Temple and Schur bounds for Fe₄ as a sulfide-bridged chain

Sites 1, 4 are Fe³⁺ (s = 5/2); sites 2, 3 are Fe²⁺ (s = 2). H = Σ J Sᵢ·Sⱼ over 3 bonds (model values, cm⁻¹):
J = 180 on 2–3
J = 110 on 1–2
J = 80 on 3–4
Bound E(S), the lowest energy of total spin S, and find the ground state's spin.

Bounds are rounded outwards (lower ones down, upper ones up), and the squared elements w and the terms of Schur's sum are rounded up. Errors and differences come from the printed numbers.

With S(…) summing spins, H is H₀ = 110 S(1,3)·S₂ plus V = 70 S₂·S₃ + 80 S₃·S₄. If S(1,3) and S(1,2,3) have spins a and b, H₀ has Kambe's levels ε = −55 a(a+1) + 55 b(b+1) − 330. Piece by piece,
  70 S₃·S(2,4) ≥ −70×2×(9/2 + 1) = −770
  10 S₃·S₄ ≥ −10×2×(5/2 + 1) = −70
Pairs in several pieces get their full J: 70 + 10 = 80 on 3–4. So V ≥ −770 − 70 = −840.

By Weyl, a sector's nth level is at least its nth ε − 840; ρ is this bound for n = 2. Its first Kambe state has ⟨H⟩ = η ≥ E, where each bond of V adds J × projection factors × the dot product of the groups it joins. V's squared elements w to other states follow from 6j symbols, and only nonzero ones are listed. Temple gives E ≥ η − Σw/(ρ − η) if η < ρ. The Schur complement gives E ≥ L if L < ρ and Σ w/(ε − 840 − L) ≤ η − L.

S = 0, 5 multiplets: (a, b) = (9/2, 5/2) at ε = −1210, (7/2, 5/2) at −715, (5/2, 5/2) at −330, (3/2, 5/2) at −55, …
  η = −1210 + 70×(4/9)×(−11) + 80×(44/63)×(−35/4) = −18370/9, between −2041.1112 and −2041.1111, and ρ = −1555.
  To (7/2, 5/2) at −715: w = (70 − 80)²×125/81 < 154.4
  Temple: E ≥ −2041.1112 − 154.4/486.1111 ≥ −2041.429.
  Schur: L = −2041.429 works, as 154.4/486.429 ≤ 0.3175 ≤ 0.3178.

S = 1, 13 multiplets: (a, b) = (9/2, 5/2) at ε = −1210, (7/2, 3/2) at −990, (9/2, 7/2) at −825, (7/2, 5/2) at −715, …
  η = −1210 + 70×(4/9)×(−11) + 80×(44/63)×(−31/4) = −41690/21, between −1985.2381 and −1985.23809, and ρ = −1830.
  To (7/2, 3/2) at −990: w = 80²×35/27 < 8296.3
  To (9/2, 7/2) at −825: w = 80²×1760/3969 < 2838
  To (7/2, 5/2) at −715: w = (35×70 − 31×80)²×5/3969 < 1.1338
  To (7/2, 7/2) at −330: w = 80²×25/3969 < 40.313
  Temple: E ≥ −1985.2381 − 11175.7468/155.23809 ≥ −2057.230, worse than Weyl's −2050.
  Schur: L = −2033.711 works, as 8296.3/203.711 + 2838/368.711 + 1.1338/478.711 + 40.313/863.711 ≤ 40.72584 + 7.69709 + 0.00237 + 0.04668 = 48.47198 ≤ 48.4729.

S = 2, 18 multiplets: (a, b) = (9/2, 5/2) at ε = −1210, (7/2, 3/2) at −990, (9/2, 7/2) at −825, (5/2, 1/2) at −770, …
  η = −1210 + 70×(4/9)×(−11) + 80×(44/63)×(−23/4), between −1873.492064 and −1873.492063, and ρ = −1830.
  To (7/2, 3/2) at −990: w = 80²×10/3 < 21333.4
  To (9/2, 7/2) at −825: w = 80²×176/147 < 7662.59
  To (7/2, 5/2) at −715: w = (35×70 − 23×80)²×5/3969 < 468.758
  To (7/2, 7/2) at −330: w = 80²×5/294 < 108.844
  Temple: E ≥ −1873.492064 − 29573.592/43.492063 ≥ −2553.469, worse than Weyl's −2050.
  Schur: L = −2013.141 works, as 21333.4/183.141 + 7662.59/348.141 + 468.758/458.141 + 108.844/843.141 ≤ 116.486205 + 22.010019 + 1.023175 + 0.129094 = 139.648493 ≤ 139.648936.

S = 3, 20 multiplets: (a, b) = (9/2, 5/2) at ε = −1210, (7/2, 3/2) at −990, (9/2, 7/2) at −825, (5/2, 1/2) at −770, …
  η = −1210 + 70×(4/9)×(−11) + 80×(44/63)×(−11/4), between −1705.87302 and −1705.87301, and ρ = −1830.
  To (7/2, 3/2) at −990: w = 80²×5 = 32000
  To (9/2, 7/2) at −825: w = 80²×880/441 < 12771
  To (7/2, 5/2) at −715: w = (35×70 − 11×80)²×5/3969 < 3105.2
  To (7/2, 7/2) at −330: w = 80²×25/882 < 181.41
  Temple fails, as η ≥ ρ.
  Schur: L = −1975.142 works, as 32000/145.142 + 12771/310.142 + 3105.2/420.142 + 181.41/805.142 ≤ 220.47375 + 41.17792 + 7.39084 + 0.22532 = 269.26783 ≤ 269.26898.

Diagonalization certifies −2041.296418 ≤ E(0) ≤ −2041.296417. Errors from that upper end, relative to η − E ≈ −2041.1111 + 2041.296417 = 0.185317, with Schur and Ritz keeping the lowest Kambe states exactly:
  Weyl: ≥ −2050 (4697%)
  Temple: ≥ −2041.429 (72%)
  1 state: ≥ −2041.429 (72%), ≤ −2041.1111 (100%)
  2 states: ≥ −2041.296470 (0.029%), ≤ −2041.296343 (0.040%)
Second-order perturbation theory, −2041.1111 − 154.4/495 ≈ −2041.423, is too low by 68% of η − E.

For other spins Weyl gives E(4) ≥ −2050 from (9/2, 5/2), E(5) ≥ −2050 from (9/2, 5/2), E(6) ≥ −1665 from (9/2, 7/2), and no less for the rest. Schur improves that to E(4) ≥ −1916.328 and E(5) ≥ −1703.46. So S = 0 is lowest, by between −2033.711 + 2041.296417 = 7.585417 and −1985.23809 + 2041.296418 = 56.058328 cm⁻¹.